Low levels of a charge with two screening lengths, bounded by tangent power laws

In the continuum in three dimensions, H = −½∇² + V(r) in atomic units, with V(r) = −(12e^(−r) + 2e^(−10r))/r. A level (n,ℓ) has n radial nodes and angular momentum ℓ. Bound (0,0), (0,1), (1,0), (0,2), (1,1) and (2,0), with errors relative to each level's binding energy.

Bounds are rounded outwards (lower ones down, upper ones up). Errors and gaps come from the printed numbers.

Here V′ = 12(1 + r)e^(−r)/r² + 2(1 + 10r)e^(−10r)/r² is positive, and V″ = −12(2 + 2r + r²)e^(−r)/r³ − 4(1 + 10r + 50r²)e^(−10r)/r³. If V is a convex function of h(r), each tangent c + a h lies below V and bounds every level from below, by min–max. Concavity gives upper bounds. Any contact radius t is valid. The tables round the best t, and give the tangent's a and c, the level in the potential a h, and the bound that results. Errors are measured from the middle of the node count's intervals, in the last table.

For h = −1/r, rV″ + 2V′ = −12e^(−r) − 200e^(−10r) is negative, so V is concave in h. Then a = (12 + 12t)e^(−t) + (2 + 20t)e^(−10t) and c = 12e^(−t) + 20e^(−10t). The Coulomb levels give E ≤ c − 0.5a²/N², with N = n + ℓ + 1. This is best where t³V′ = 12t(1 + t)e^(−t) + 2t(1 + 10t)e^(−10t) equals N².
level | N | t | a | c | level of a h | upper | error
(0,0) | 1 | 0.073 | 13.637 | 20.79 | −92.98 | −72.1 | 2.4%
(0,1) | 2 | 0.34 | 11.73895 | 9.209 | −17.225 | −8.01 | 7.9%
(1,0) | 2 | 0.34 | 11.73895 | 9.209 | −17.225 | −8.01 | 18%
No tangent was found that puts (0,2), (1,1) or (2,0) appreciably below the threshold.

From below, V ≥ −14/r gives E ≥ −98/N²: −98.0 for (0,0), −24.5 for (0,1), −24.5 for (1,0), −10.9 for (0,2), −10.9 for (1,1) and −10.89 for (2,0).

A validated node count gives the true levels. They are shown with the gap between the best bounds above (or the threshold, for want of an upper one), the uncertified mean radius, and the local power 1 + rV″/V′ there:
level | E between | envelope gap | ⟨r⟩ | power
(0,0) | −73.91 and −73.90 | 35% | 0.111 | −1.07
(0,1) | −8.693 and −8.692 | 190% | 0.429 | −1.17
(1,0) | −9.733 and −9.732 | 169% | 0.492 | −1.19
(0,2) | −0.3187 and −0.3186 | 3420% | 1.32 | −1.75
(1,1) | −0.8502 and −0.8501 | 1280% | 1.38 | −1.80
(2,0) | −1.190 and −1.189 | 916% | 1.38 | −1.80

Of the five steps between these levels in order of energy, the envelopes prove (0,0) < (1,0). Concavity in −1/r itself (Baumgartner–Grosse–Martin) puts (1,0) below (0,1), (1,1) below (0,2) and (2,0) below (1,1), in fact by 1.0, 0.53 and 0.34.